Necessary and sufficient conditions for the well r e^(−r) + r e^(−3r) to bind

In the continuum in three dimensions, H = −∇² − g v(r) (ħ = 1, mass ½), with v(r) = r e^(−r) + r e^(−3r). For angular momenta ℓ = 0, 1, 2, 3, 4, 7 and 10, bound the coupling at which the first bound state appears.

Bounds and their coefficients are rounded outwards (lower bounds down, sufficient couplings up). The table of lower bounds and the errors come from the printed numbers.

With t = ln r and λ = ℓ + ½, a sector binds exactly when some w(t), which stands for √r times the radial function, has ∫(w′² + λ²w²) dt < g∫q w² dt, where q = r²v. Hölder's inequality and the sharp Sobolev inequality on the line then require g^p I(p) ≥ C(2λ)^(2p−1), with I(p) = ∫q^p dt and C = p^p Γ(p)²/((p − 1)^(p−1) Γ(2p)) (Glaser–Martin–Grosse–Thirring). p = 1 is Bargmann's condition.

I(1) = ∫ [r²e^(−r) + r²e^(−3r)] dr = 2 + 2/27 = 56/27 ≈ 2.07407, so g ≥ 27λ/28
I(5/4) = ∫ r^(3/2) (r e^(−r) + r e^(−3r))^(5/4) dr ≈ 1.98342, so g ≥ 1.4908λ^(6/5)
I(3/2) = ∫ r²(r e^(−r) + r e^(−3r))^(3/2) dr ≈ 1.94011, so g ≥ 1.6417λ^(4/3)
I(2) = ∫ [r⁵e^(−2r) + 2r⁵e^(−4r) + r⁵e^(−6r)] dr = 15/8 + 15/256 + 5/1944 = 120445/62208 ≈ 1.93617, so g ≥ 1.6596λ^(3/2)
I(3) = ∫ [r⁸e^(−3r) + 3r⁸e^(−5r) + 3r⁸e^(−7r) + r⁸e^(−9r)] dr = 4480/2187 + 24192/390625 + 17280/5764801 + 4480/43046721 ≈ 2.11350, so g ≥ 1.5046λ^(5/3)
I(4) = ∫ [r¹¹e^(−4r) + 4r¹¹e^(−6r) + 6r¹¹e^(−8r) + 4r¹¹e^(−10r) + r¹¹e^(−12r)] dr ≈ 2.45623, so g ≥ 1.3706λ^(7/4)
I(6) = ∫ [r¹⁷e^(−6r) + 6r¹⁷e^(−8r) + 15r¹⁷e^(−10r) + 20r¹⁷e^(−12r) + 15r¹⁷e^(−14r) + 6r¹⁷e^(−16r) + r¹⁷e^(−18r)] dr ≈ 3.62632, so g ≥ 1.2037λ^(11/6)
p → ∞ is Hardy's bound. q peaks at r ≈ 2.98, where dq/dr = −r²(r − 3)e^(−r) − 3r²(r − 1)e^(−3r) vanishes, and q ≤ 1.3477 gives g ≥ 0.74200λ².

The resulting lower bounds on g are:
ℓ | p = 1 | 5/4 | 3/2 | 2 | 3 | 4 | 6 | ∞
0 | 0.482 | 0.648 | 0.6515 | 0.586 | 0.473 | 0.407 | 0.337 | 0.185
1 | 1.44 | 2.42 | 2.81 | 3.048 | 2.95 | 2.78 | 2.53 | 1.66
2 | 2.41 | 4.47 | 5.57 | 6.56 | 6.928 | 6.81 | 6.45 | 4.63
3 | 3.37 | 6.70 | 8.72 | 10.8 | 12.13 | 12.275 | 11.96 | 9.08
4 | 4.33 | 9.06 | 12.1 | 15.8 | 18.45 | 19.056 | 18.97 | 15.0
7 | 7.23 | 16.7 | 24.1 | 34.0 | 43.2 | 46.5 | 48.39 | 41.7
10 | 10.1 | 25.0 | 37.7 | 56.4 | 75.7 | 83.9 | 89.6 | 81.8

Martin's s-wave condition is g² ∫v dr ∫r²v dr ≥ 1. Here ∫v dr = 1 + 1/9 = 10/9 ≈ 1.11111 and ∫r²v dr = 6 + 2/27 = 164/27 ≈ 6.07407, so g ≥ 0.384.

Any trial w gives a sufficient coupling, the left side's integral over the right's. Calogero's has a kink at r = R, and the Sobolev optimizers are smooth.
ℓ = 0: √min(r/R, R/r) with R = 2.7 gives 1/1.3339, or 0.750. √sech(ln(r/2.6)) gives (3π/8)/1.77460, or 0.6639.
ℓ = 1: min(r/R, R/r)^(3/2) with R = 2.9 gives 3/0.73276, or 4.10. sech(3 ln(r/2.7)/2) gives 4/1.29953, or 3.0781.
ℓ = 2: min(r/R, R/r)^(5/2) with R = 2.9 gives 5/0.49106, or 10.19. sech²(5 ln(r/2.8)/4) gives 8/1.150832, or 6.9515.
ℓ = 3: min(r/R, R/r)^(7/2) with R = 2.9 gives 7/0.36534, or 19.2. sech³(7 ln(r/2.8)/6) gives (64/5)/1.03935, or 12.316.
ℓ = 4: min(r/R, R/r)^(9/2) with R = 2.9 gives 9/0.28959, or 31.1. sech³(3 ln(r/2.9)/2) gives (576/35)/0.857613, or 19.190.
ℓ = 7: min(r/R, R/r)^(15/2) with R = 3 gives 15/0.17742, or 84.6. sech⁵(3 ln(r/2.9)/2) gives (2560/77)/0.683399, or 48.65.
ℓ = 10: min(r/R, R/r)^(21/2) with R = 3 gives 21/0.127505, or 164.7. sech⁸(21 ln(r/2.9)/16) gives (688128/12155)/0.619811, or 91.339.

A validated node count gives the true thresholds, and relative errors are measured from the middle of its interval. The table has them for the better upper bound and for the best finite p above. Its last columns share out the latter's loss, unless that is negligible, between the two inequalities, in the true state (uncertified).
ℓ | between | upper bound's error | p | its error | Hölder's share | Sobolev's
0 | 0.66044 and 0.66045 | 0.52% | 3/2 | 1.4% | 76% | 24%
1 | 3.06877 and 3.06878 | 0.30% | 2 | 0.68% | 71% | 29%
2 | 6.94600 and 6.94601 | 0.079% | 3 | 0.26% | 77% | 23%
3 | 12.3010 and 12.3011 | 0.12% | 4 | 0.21% | 69% | 31%
4 | 19.1371 and 19.1372 | 0.28% | 4 | 0.42% | 61% | 39%
7 | 48.542 and 48.543 | 0.22% | 6 | 0.31% | 57% | 43%
10 | 91.3011 and 91.3012 | 0.041% | 6 | 1.9% | 53% | 47%